Blume–Emery–Griffiths model on the breathing kagome lattice, with J₁, J₂, J₃, J₄, K₁ and D

The infinite breathing kagome lattice has sites (0,0), (2,0), (0,2), repeated with periods (5,0) and (0,5), with metric R² = x² + xy + y². Each site has a spin S = 0 or ±1, and H = Σ J SᵢSⱼ + Σ K Sᵢ²Sⱼ² + Σ D Sᵢ², counting each pair once, with couplings labelled by symmetry class.

class | R² | example | pairs per site
1 | 4 | (0,0) to (2,0) | 1
2 | 9 | (−3,0) to (0,0) | 1
3 | 19 | (−3,0) to (0,2) | 2
4 | 25 | (0,0) to (5,0) | 2

Bound the ground-state energy per site, E₀, for (J₁, J₂, J₃, J₄, K₁, D) = (5, 1, −1, 5, −5, 9), (3, −1, 1, 1, 3, 1), (6, 2, 1, 1, 6, −1) and (20, 4, 3, 6, 12, 1).

With spatial averages Q = ⟨S²⟩, C = ⟨SᵢSⱼ⟩ and X = ⟨Sᵢ²Sⱼ²⟩, the energy per site is E = J₁C₁ + J₂C₂ + 2J₃C₃ + 2J₄C₄ + K₁X₁ + DQ. An inequality that holds in every state of a small cluster can be averaged over all the cluster's symmetry images. That makes it a linear constraint on these moments in any configuration, periodic or not. Below, a, b, c, … are the values on a cluster's sites, in order, and brackets give the classes of their pairs. Each step adds a constraint that the last optimum violates, and minimizes E again. The steps were picked from a wider search, with the final certificate known.

For (5, 1, −1, 5, −5, 9), E = 9Q + 5C₁ + C₂ − 2C₃ + 10C₄ − 5X₁. Term by term, E ≥ −23 at the moments (Q, C₁, C₂, C₃, C₄, X₁) = (0, −1, −1, 1, −1, 1).
On the pair a (−3,0), b (0,2) [in class 3], the integer N = a−b has ⟨N⟩ = 0 and ⟨N²⟩ = 2Q − 2C₃, so N(N−1) ≥ 0 gives L₁ = Q − C₃ ≥ 0. It was −1 at the last optimum; now linear programming gives E ≥ −21 at (0, −1, −1, 0, −1, 1).
On (0,0), (2,0) [in class 1], a² + b² − 2a²b² ≥ 0 in all 3² states, so L₂ = Q − X₁ ≥ 0. It was −1; now E ≥ −16 at (0, −1, −1, 0, −1, 0).
On the sites of L₂, ab + a²b² ≥ 0 in all 3² states, so L₃ = C₁ + X₁ ≥ 0. It was −1; now E ≥ −14 at (1, −1, −1, 1, −1, 1).
On the straight row a (−3,0), b (0,0), c (2,0) [bc in class 1; ab in 2; ac in 4], b² + c² + ab + ac + bc − b²c² ≥ 0 in all 3³ states, so L₄ = 2Q + C₁ + C₂ + C₄ − X₁ ≥ 0. It was −2; now E ≥ −12 at (1, −1, 1, 1, −1, 1).
On (0,−3), (−5,0), (0,0) [ac in 2; ab in 3; bc in 4], −ab − ac + bc ≥ −1 in all 3³ states, so L₅ = 1 − C₂ − C₃ + C₄ ≥ 0. It was −2; now E ≥ −8 at (1, −1, 1, −1, −1, 1).
On (0,0), (5,0), (0,2) [ac in 1; bc in 3; ab in 4], a² + c² + ab + ac + bc − a²c² ≥ 0 in all 3³ states, so L₆ = 2Q + C₁ + C₃ + C₄ − X₁ ≥ 0. It was −2; now E ≥ −6 at (1, −1/2, 0, 0, −1, 1/2).
The certificate is E + 6 = 4L₄ + 3L₅ + L₆ + (1 − Q) + 2(1 + C₄), in which no term is negative. From above, a search of periodic cells suggests S = −1 at (0,0), (2,0), (0,2), (5,2), (2,5), (5,5); otherwise S = +1, with periods (10,0), (0,10) (12-site cell). Per cell SᵢSⱼ sums to 0 over 12, 0 over 12, 0 over 24 and −24 over 24 pairs, and the moments are (1, 0, 0, 0, −1, 1), so E₀ = −6.
Relative to the ordering energy (a uniformly random configuration’s energy minus this one’s), 34/9 + 6 = 88/9, the gap went 174%, 153%, 102%, 82%, 61%, 20%, 0, and dropping one constraint reopens it to 82% (L₄), 61% (L₅) or 20% (L₆). The simpler choice of S = +1 where x − y ≡ 0, 7, 8 mod 15; otherwise S = −1 (9-site cell) has moments (1, −1/3, −1/3, 1, −1/3, 1), so the certificate's nonzero terms are L₆ = 4/3 and 1 + C₄ = 2/3, and it lies 4/3 + 2·(2/3) = 8/3 above the lower bound.

For (3, −1, 1, 1, 3, 1), E = Q + 3C₁ − C₂ + 2C₃ + 2C₄ + 3X₁. With L₁ to L₆, E ≥ −4 at (1, 0, 1, −1, −1, 0).
On (5,0), (0,2), (2,5) [all pairs in class 3], ab + ac + bc ≥ −1 in all 3³ states, so L₇ = 1 + 3C₃ ≥ 0. It was −2; now E ≥ −7/3 at (2/3, 0, 1/3, −1/3, −1, 0).
On the sites of L₆, a² + b² + 2ab + ac + bc ≥ 0 in all 3³ states, so L₈ = 2Q + C₁ + C₃ + 2C₄ ≥ 0. It was −1; now E ≥ −11/6 at (1/2, 0, 1, −1/3, −1/3, 0).
On (−3,0), (0,0) [in class 2], (b−a)(b−a−1) ≥ 0 gives L₉ = Q − C₂ ≥ 0. It was −1/2, but (3/4, 0, 3/4, −1/3, −7/12, 0) still reaches −11/6.
On the sites of L₂, −a² − b² + a²b² ≥ −1 in all 3² states, so L₁₀ = 1 − 2Q + X₁ ≥ 0. It was −1/2; now E ≥ −4/3 at (1/2, 0, 1/2, −1/3, −1/3, 0).
The certificate is E + 4/3 = 2L₃ + (1/3)L₇ + L₈ + L₉ + L₁₀. Take S = −1 where x − y ≡ 0 mod 3; S = +1 for 2; otherwise S = 0 (9-site cell). Per cell SᵢSⱼ sums to −3 over 9, 6 over 9, −6 over 18 and −6 over 18 pairs, and the moments are (2/3, −1/3, 2/3, −1/3, −1/3, 1/3), so E₀ = −4/3.
Relative to the ordering energy, 2 + 4/3 = 10/3, the gap went 80%, 30%, 15%, 15%, 0, and dropping one constraint reopens it to 50% (L₃), 20% (L₇), 20% (L₈), 15% (L₉) or 15% (L₁₀). The simpler choice of S = −1 where y ≡ 2 mod 10; S = +1 for 7; otherwise S = 0 (6-site cell) has moments (1/3, 0, 0, 0, −1/3, 0), so the certificate's nonzero terms are L₇ = 1, L₉ = 1/3 and L₁₀ = 1/3, and it lies (1/3)·1 + 1/3 + 1/3 = 1 above the lower bound.

For (6, 2, 1, 1, 6, −1), E = −Q + 6C₁ + 2C₂ + 2C₃ + 2C₄ + 6X₁. With L₁ to L₁₀, E ≥ −19/6 at (1/2, 0, −1, −1/3, 0, 0).
On the sites of L₅, ab + ac + bc ≥ −1 in all 3³ states, so L₁₁ = 1 + C₂ + C₃ + C₄ ≥ 0. It was −1/3; now E ≥ −8/3 at (2/3, −1/3, −1, −1/3, 1/3, 1/3).
On a (0,−3), b (−3,0), c (0,0), d (2,0), e (0,2), add these lines, whose means follow the arrows:
  4(d² + e²) + 2(a² + b² + c²) → 14Q
  9de + 6(cd + ce) → 21C₁
  4(ab + ac + bc) → 12C₂
  6(ad + be) → 12C₃
  6(ae + bd) → 12C₄
  d²e² → X₁
Over 3⁵ states the least sum is 0, so L₁₂ = 14Q + 21C₁ + 12C₂ + 12C₃ + 12C₄ + X₁ ≥ 0. It was −28/3; now E ≥ −5/3 at (1/2, 0, −1, −1/3, 3/4, 0).
On (0,0), (2,0), (0,2) [all pairs in class 1], −a² − b² − c² + a²b² + a²c² + b²c² ≥ −1 in all 3³ states, so L₁₃ = 1 − 3Q + 3X₁ ≥ 0. It was −1/2; now E ≥ −10/9 at (2/3, −1/3, −1, −2/9, 1, 1/3).
The certificate is E + 10/9 = (5/2)L₃ + (1/6)L₁₂ + (10/9)L₁₃. Take S = −1 where x − y ≡ 2, 7, 18, 23 mod 30; S = +1 for 3, 8, 17, 22; otherwise S = 0 (18-site cell). Per cell SᵢSⱼ sums to −2 over 18, −2 over 18, −8 over 36 and 0 over 36 pairs, and the moments are (4/9, −1/9, −1/9, −2/9, 0, 1/9), so E₀ = −10/9.
Relative to the ordering energy, 2 + 10/9 = 28/9, the gap went 66%, 50%, 18%, 0, and dropping one constraint reopens it to 80% (L₃), 50% (L₁₂) or 18% (L₁₃). The simpler choice of S = −1 where y ≡ 2 mod 10; S = +1 for 7; otherwise S = 0 (6-site cell) has moments (1/3, 0, 0, 0, −1/3, 0), so the certificate's nonzero term is L₁₂ = 2/3, and it lies (1/6)·(2/3) = 1/9 above the lower bound.

For (20, 4, 3, 6, 12, 1), E = Q + 20C₁ + 4C₂ + 6C₃ + 12C₄ + 12X₁. With L₁ to L₁₃, E ≥ −278/37 at (28/37, −19/37, 17/37, 1/37, −19/37, 19/37).
On a (−3,0), b (0,0), c (2,0), d (0,2) [bc, bd, cd in 1; ab in 2; ad in 3; ac in 4], b² + c² + d² + ab + ac + ad + 2bc + 2bd + 2cd ≥ 0 in all 3⁴ states, so L₁₄ = 3Q + 6C₁ + C₂ + C₃ + C₄ ≥ 0. It was −31/37; now E ≥ −118/17 at (2/3, −43/153, 25/306, 40/153, −67/102, 1/3).
On a (0,0), b (2,0), c (5,0), d (7,0), e (0,2), f (5,2), g (0,5), k (2,5), l (0,7), add:
  4(a² + d² + l²) → 12Q
  7(ab + ae + cd + df + gl + kl) + 4(be + cf + gk) → 54C₁
  4(bc + eg + fk) → 12C₂
  4(bf + bg + ce + ck + ek + fg) → 24C₃
  8(ac + ag + bd + dk + el + fl) → 48C₄
  4(b²e² + c²f² + g²k²) + 3(a²b² + a²e² + c²d² + d²f² + g²l² + k²l²) → 30X₁
Over 3⁹ states the least sum is −16, so L₁₅ = 8 + 6Q + 27C₁ + 6C₂ + 12C₃ + 24C₄ + 15X₁ ≥ 0. It was −139/51; now E ≥ −548/93 at (2/3, −28/93, −19/186, 47/93, −37/62, 1/3).
On the sites of L₁₅, add:
  4(a² + d² + l²) − 4(b² + c² + e² + f² + g² + k²) → −12Q
  11(ab + ae + cd + df + gl + kl) + 8(be + cf + gk) → 90C₁
  8(bc + eg + fk) → 24C₂
  4(bf + bg + ce + ck + ek + fg) → 24C₃
  12(ac + ag + bd + dk + el + fl) → 72C₄
  8(b²e² + c²f² + g²k²) + 7(a²b² + a²e² + c²d² + d²f² + g²l² + k²l²) → 66X₁
Over 3⁹ states the least sum is −36, so L₁₆ = 6 − 2Q + 15C₁ + 4C₂ + 4C₃ + 12C₄ + 11X₁ ≥ 0. It was −161/93; now E ≥ −11/2 at (2/3, −1/3, 1/2, −1/12, −5/12, 1/3).
The certificate is E + 11/2 = (5/4)L₃ + (1/2)L₁₀ + (5/6)L₁₃ + L₁₄ + (1/3)L₁₅ + (1/4)L₁₆. Take S = −1 at (0,−3), (5,−3), (−3,0), (0,0); S = +1 at (0,2), (5,2), (−3,5), (0,5); otherwise S = 0, with periods (10,0), (0,10) (12-site cell). Per cell SᵢSⱼ sums to −4 over 12, 6 over 12, −2 over 24 and −10 over 24 pairs, which matches the optimum, so E₀ = −11/2.
Relative to the ordering energy, 6 + 11/2 = 23/2, the gap went 18%, 13%, 3.4%, 0, and dropping one constraint reopens it to 0.40% (L₃), 0.16% (L₁₀), 0.71% (L₁₃), 8.7% (L₁₄), 2.1% (L₁₅) or 3.4% (L₁₆). For general couplings the multipliers are (4J₁ − 21J₂ − 15J₃ + 9J₄)/4 on L₃, (2J₁ − 7J₂ − J₃ + 3J₄ − 2K₁ − 2D)/2 on L₁₀, (17J₂ + 15J₃ + 4K₁ + 2D − 4J₁ − 13J₄)/6 on L₁₃, J₂ + J₃ − J₄ on L₁₄, (2J₃ − J₂)/6 on L₁₅ and (J₂ − 3J₃ + J₄)/4 on L₁₆. Varying J₄ alone, the proof holds for 17/3 ≤ J₄ ≤ 83/13.

The searches whose results were kept took 0.5 s.